Is there a gap in the truncated ν = 1/3 Haldane pseudopotential on a thin cylinder?

Spinless fermions fill an infinite row of Landau orbitals, at any filling, with H = Σ(nᵢnᵢ₊₂ + κqᵢ†qᵢ), qᵢ = cᵢ₊₁cᵢ₊₂ − λcᵢcᵢ₊₃, κ = 2 and λ = 1. Each nᵢnᵢ₊₂ is shared equally by the two four-site terms that contain it. In occupation numbers H = Σhᵢ, where hᵢ acts on 4 consecutive sites as 4P₁ + (1/2)P₂ + (5/2)P₃ + 5P₄, with orthogonal projectors on
P₁: |0110⟩ − |1001⟩
P₂: the span of |0101⟩, |1010⟩
P₃: the span of |0111⟩, |1011⟩, |1101⟩, |1110⟩
P₄: |1111⟩
Bound Δ, the infimum of the positive spectrum over all finite defects and domain walls between zero-energy states.

All bounds are rounded outwards (lower ones down, upper ones up). The percentage width comes from the printed bounds, as does the percentage after “at least”, which is rounded down.

The moves conserve the count N(1). Up to period 3, the repeating pattern on which no term acts is 0.

Upper bounds. H maps a finite defect in such patterns only to other shapes and positions of it, and any positive level among these is at least Δ. A search of hundreds of defects for low levels gave these examples:
- …000 11 000… and …000 1001 000… form a closed class, which stays in place. On it H = [[2,−2], [−2,2]]. Here there is 1 zero mode, and the next level is 4.
- …000 101 000… cannot move. On it H = 1.
- …000 1100011 000…, …000 10010011 000…, …000 11001001 000…, …000 10001101 000…, …000 10110001 000… and …000 100101001 000… form a closed class, which stays in place. On it H = [[4,−2,−2,0,0,0], [−2,6,0,−2,0,−2], [−2,0,6,0,−2,−2], [0,−2,0,5,0,0], [0,0,−2,0,5,0], [0,−2,−2,0,0,5]]. Here the lowest level is at most 0.7355, a root of x³ − 15x² + 54x − 32.

On 5 sites, h₁+h₂ splits the strings on which it acts into connected classes:
00101 (and 1 more with this spectrum): 1/2
00110 01001 (and 1 more with this spectrum): [[2,−2], [−2,2]], eigenvalues 0, 4
00111 (and 1 more with this spectrum): 5/2
01010 (and 1 more with this spectrum): 1
01011 (and 1 more with this spectrum): 3
01101 10011 (and 1 more with this spectrum): [[9,−4], [−4,4]]/2, characteristic polynomial 2x² − 13x + 10, eigenvalues (13 − √89)/4, (13 + √89)/4
01110 (and 3 more with this spectrum): 5
01111 (and 1 more with this spectrum): 15/2
11111: 10

On 7 sites, h₁+h₂+h₃+h₄ has these lowest classes:
0000101 (and 3 more with this spectrum): 1/2
0000111 (and 3 more with this spectrum): 5/2
0001010 (and 2 more with this spectrum): 1
0001011 (and 1 more with this spectrum): 3
0001101 0010011 (and 1 more with this spectrum): [[9,−4], [−4,4]]/2, characteristic polynomial 2x² − 13x + 10, eigenvalues (13 − √89)/4, (13 + √89)/4
0010101 (and 1 more with this spectrum): 3/2
0010110 0011001 0100101 (and 1 more with this spectrum): [[10,−4,0], [−4,8,−4], [0,−4,5]]/2, characteristic polynomial 2x³ − 23x² + 69x − 40, eigenvalues 0.759, 3.79, 6.95
0011010 0100110 0101001 (and 1 more with this spectrum): [[5,−2,0], [−2,4,−2], [0,−2,3]], eigenvalues 1, 4, 7
0101010 (and 1 more with this spectrum): 2
0101101 0110011 1001011 (and 1 more with this spectrum): [[15,−4,0], [−4,8,−4], [0,−4,10]]/2, characteristic polynomial 2x³ − 33x² + 159x − 200, eigenvalues 1.96, 5.91, 8.63
0110001 1000110 1001001: [[2,0,−2], [0,2,−2], [−2,−2,4]], eigenvalues 0, 2, 6
0110101 1001101 1010011 (and 1 more with this spectrum): [[11,−4,0], [−4,13,−4], [0,−4,5]]/2, eigenvalues 3/2, 9/2, 17/2

Lower bounds. Let εₘ be the least nonzero level of m consecutive terms with open ends. Terms more than 3 apart commute, so their products are ≥ 0, and ‖h‖ ≤ 5. Squaring the block and adding its translates, as Knabe did, then gives Δ ≥ (mεₘ − 3² × 5)/(m − 3), which no length below makes positive. More flexibly, a semidefinite program makes Σᵢⱼhᵢhⱼ/(m − |i − j|) − γΣhᵢ/m + Y⊗1 − 1⊗Y ≥ 0 on the block, where Y acts on the excited states of m − 1 terms, within each class of strings that they connect. Over all translates Y cancels and only distant products are missing, so H² ≥ γH and Δ ≥ γ.
m | largest matrix | εₘ ≥ | in the class of | unknowns in Y | γ | seconds
4 | 3 | 1/2 | 0000101 | 58 | none | 0.1
5 | 6 | 0.4436 | 01100011 | 138 | none | 0.2
6 | 6 | 0.4436 | 001100011 | 327 | none | 0.2
7 | 10 | 0.4436 | 0001100011 | 760 | 0.696 | 4
8 | 10 | 0.4436 | 00001100011 | 1756 | 0.708 | 8
9 | 20 | 0.4436 | 000001100011 | 4051 | 0.708 | 24

What mattered at m = 8. Each version of that inequality is limited by a worst block state (uncertified), whose products at distance 0, 1, … add up to about the best γ, in units of its energy. With Y = 0 it has 16, 22, ≈0, 12, 12, ≈0, 22, 16% of its energy on successive terms (averaged over degenerate states), whereas Y forces equal shares.
version | % of its energy in the leading parts of h | products by distance | γ
Y = 0 | P₁: 67, P₃: 33 | 3.509, −1.952, ≈0, −2.036, ≈0, ≈0, ≈0, ≈0 | none
no products beyond distance 3 | P₁: 100 | 4.000, ≈0, ≈0, −4.000 | none
full | P₁: 42, P₂: 29, P₃: 29 | 2.555, −0.920, −0.178, −0.823, ≈0, 0.069, 0.006, ≈0 | 0.708

So 0.708 ≤ Δ ≤ 0.7355, a width of 3.7% of the upper bound. The level ε₉ ≤ 0.4437, with 24, 20, ≈0, ≈0, 12, ≈0, ≈0, 20, 24% of its energy on successive terms (averaged over its degenerate states), lies at least 37% below Δ: the ends put it inside the bulk gap.